Particular solutions in a notched hexagon

The vertices are A(0, 0), B(5, 0), C(4, 5), D(1, 3), E(0, 1) and F(3, 2), anticlockwise. Enclose the lowest eigenvalues of the continuum −∇² with hard walls.

Bounds are rounded outwards (lower ones down, upper ones up), and the relative error ε is rounded up.

In polar coordinates about a corner, with θ = 0 on the next side and continuous across the polygon, write [ν] = J_ν(1.61r) sin νθ. If ν is a multiple of 180°/angle, this vanishes on both adjacent sides. The sum u of the terms below solves −∇²u = 1.61²u exactly, and is fitted to be small on the walls. Every fit starts from an accurate finite-element estimate of the level.

corner | angle | terms | r, θ at (3, 3) | value there
A | 33.69° | 0.93[5.343] | 4.243, 45.0° | −0.2965
B | 78.69° | −0.15[2.287] + 1.16[4.575] | 3.606, 22.4° | 0.4446
C | 67.62° | −0.27[2.662] | 2.236, 29.7° | −0.1178
D | 150.26° | 0.61[1.198] + 0.38[2.396] + 0.12[3.594] | 2.000, 116.6° | −0.0117
E | 45° | −0.25[4] | 3.606, 15.3° | −0.0827
F | 344.74° | 1.44[0.522] − 0.38[1.044] + 0.35[1.566] + 0.39[2.089] − 0.23[2.611] − 0.39[3.133] + 0.33[3.655] + 0.08[4.177] | 1.000, 236.3° | 1.0677

side | u at its midpoint, corner by corner | proved bound on its size along the side
AB | 0.056 − 0.167 + 0.027 + 0.070 = −0.014 | 0.026
BC | 0.080 − 0.130 + 0.036 = −0.014 | 0.027
CD | −0.228 + 0.227 − 0.063 + 0.098 = 0.034 | 0.047
DE | 0.0293 − 0.0695 + 0.0251 + 0.0109 = −0.0042 | 0.017
EF | −0.0403 − 0.4030 + 0.0539 + 0.3911 = 0.0017 | 0.013
FA | −0.415 + 0.073 + 0.329 + 0.016 = 0.003 | 0.022

On the disc of radius 1 about (3, 3), the angular mean of u is 1.004 J₀(1.61r), whose square integrates to 1.004²π×1²(J₀² + J₁²), with J₀ = 0.450 and J₁ = 0.571 at the rim. So ‖u‖ ≥ 1.29. Then ε = (wall maximum)√area/‖u‖ ≤ 0.047√15/1.29 ≤ 0.15, and Moler–Payne puts a level between 1.61²/(1 ± ε), in [2.25, 3.05]. It is λ₁, since finite elements prove λ₂ ≥ 3.40. Longer sums, with the wavenumber refitted, give:

terms | relative error ε | lower | upper | time
24 | 0.052 | 2.48 | 2.76 | 0.5 s
32 | 0.0094 | 2.589 | 2.639 | 0.6 s
40 | 0.00061 | 2.6121 | 2.6154 | 0.7 s
48 | 0.00052 | 2.6124 | 2.6152 | 0.8 s

With one corner left out and all 40 terms placed at the others, ε is useless without F (ν = 0.522), 0.026 without D (ν = 1.198), 0.0019 without B (ν = 2.287), 0.0019 without E (ν = 4), 0.0016 without A (ν = 5.343) and 0.0014 without C (ν = 2.662).

Higher levels are enclosed in the same way, and numbered by finite-element bounds on their neighbours.

level | the one before ≤ | the next ≥ | ε, 48 terms | enclosure
2 | 2.62 | 5.11 | 0.00014 | 3.43500 to 3.43598
3 | 3.44 | 6.13 | 0.00017 | 5.1860 to 5.1878
4 | 5.19 | 7.23 | 0.00081 | 6.250 to 6.261